The mixture A₂BC in a one-dimensional trap, with contact forces

Two bosons A of mass 3, one particle B of mass 3 and one particle C of mass 1 move in ℝ, each with p²/2m + ½mx² (ħ = ω = 1). A pair at distance r has V = 0.5δ(r) for AA, V = −1.5δ(r) for AB, V = −1.5δ(r) for AC and V = −δ(r) for BC. E is the ground-state energy.

Bounds, including those on the pairs' levels, are rounded outwards (lower ones down, upper ones up). The gap and percentages come from the printed numbers.

The total mass is 6 + 3 + 1 = 10. Post's identity makes H − 1/2 a sum of pair terms ½wp² + ½kr² + V, with k = mm′/10 and w = (m + m′)²/(10mm′). For gδ(r) the lowest level is η√(wk), where 2Γ(¾ − η/2)/Γ(¼ − η/2) = −γ and γ = g/(w³k)^¼.
pair | number | k | w | √(wk) | γ | η | level ≥
AA | 1 | 9/10 | 2/5 | 0.6000 | 1.0206 | 0.8981 | 0.5388
AB | 2 | 9/10 | 2/5 | 0.6000 | −3.06186 | −4.6613 | −2.7968
AC | 2 | 3/10 | 8/15 | 0.4000 | −3.2476 | −5.2501 | −2.1001
BC | 1 | 3/10 | 8/15 | 0.4000 | −2.1651 | −2.2937 | −0.9175
So E ≥ 0.5 + 0.5388 − 2 × 2.7968 − 2 × 2.1001 − 0.9175 = −9.6725.

The internal kinetic energy of A₂ can be reshared, since any normalized mix of pᵢ − P/N, pⱼ − P′/N′ and two species' relative momentum is conjugate to r, with P and P′ their total momenta. A share s from N bosons of total mass M gives like pairs w = 4s/M, and n unlike pairs √w = Σ√(s(N − 1)²/Mn) + √((M + M′)²/10MM′n). A gives 0.039 (was 3/5) to AA, 0.652 (was 3/10) to AB and 0.309 (was 1/10) to AC (20 ms to optimize).
pair | w, rounded down | √(wk) | γ | η | level ≥
AA | 0.039 × 2/3 ≥ 0.026000 | 0.1530 | 7.928 | 1.3657 | 0.2089
AB | [√(0.652 × 1/12) + √(9/40)]² ≥ 0.50046 | 0.67113 | −2.588234 | −3.31341 | −2.2238
AC | [√(0.309 × 1/12) + √(49/120)]² ≥ 0.63916 | 0.4379 | −2.83533 | −3.9892 | −1.7469
BC | 8/15 ≥ 0.53333 | 0.4000 | −2.1651 | −2.2937 | −0.9175
Now E ≥ 0.5 + 0.2089 − 2 × 2.2238 − 2 × 1.7469 − 0.9175 = −8.1500.

From above take exp(−½Σar²), with a = 1.8 for AA, 6.8 for AB, 2.6 for AC and 2.3 for BC. A pair has ⟨r²⟩ = (1/2)R and ⟨δ⟩ = 1/√(πR), where R is its resistance in a network of conductances a. Modes within A have stiffness 2 × 1.8 + 1 × 6.8 + 1 × 2.6 = 13. Energies are rounded up.
pair | R | (1/4)a(1/m + 1/m′) | (1/4)kR | ⟨V⟩ | all such pairs
AA | 2/13 ≈ 0.153846 | 0.3000 | 0.0347 | 0.7193 | 1.0540
AB | (1/2)/13 + 1/15.1947 ≈ 0.104274 | 1.1334 | 0.0235 | −2.6207 | −2.9276
AC | (1/2)/13 + 1/7.1673 ≈ 0.17798 | 0.8667 | 0.0134 | −2.0059 | −2.2516
BC | 1/6.0617 ≈ 0.16497 | 0.7667 | 0.0124 | −1.3890 | −0.6099
With the centre of mass, E ≤ −4.2351.

So −8.1500 ≤ E ≤ −4.2351. The gap 3.9149 is 34% of the trial state's Σ|⟨V⟩| = 11.4, and resharing closed 28% of Post's. Gaussians of the unrounded widths overshoot the reshared levels by totals of 0.5874 for AA, 1.6529 for AB, 1.3044 for AC and 0.3491 for BC, leaving 0.0211 for the trial state's extra kinetic energy and rounding. Attraction wins, as E is below the free 2. Without the trap this state has internal energy −4.856 or less, so some of the atoms bind by themselves.

Changing only AB gives:
V for AB | A's share to AB | Post | reshared | upper
1.5δ(r) | 0.063 | −2.647 | −1.538 | 1.559
−0.75δ(r) | 0.3 | −5.378 | −4.398 | −2.001
−3δ(r) | 0.917 | −26.572 | −20.615 | −11.335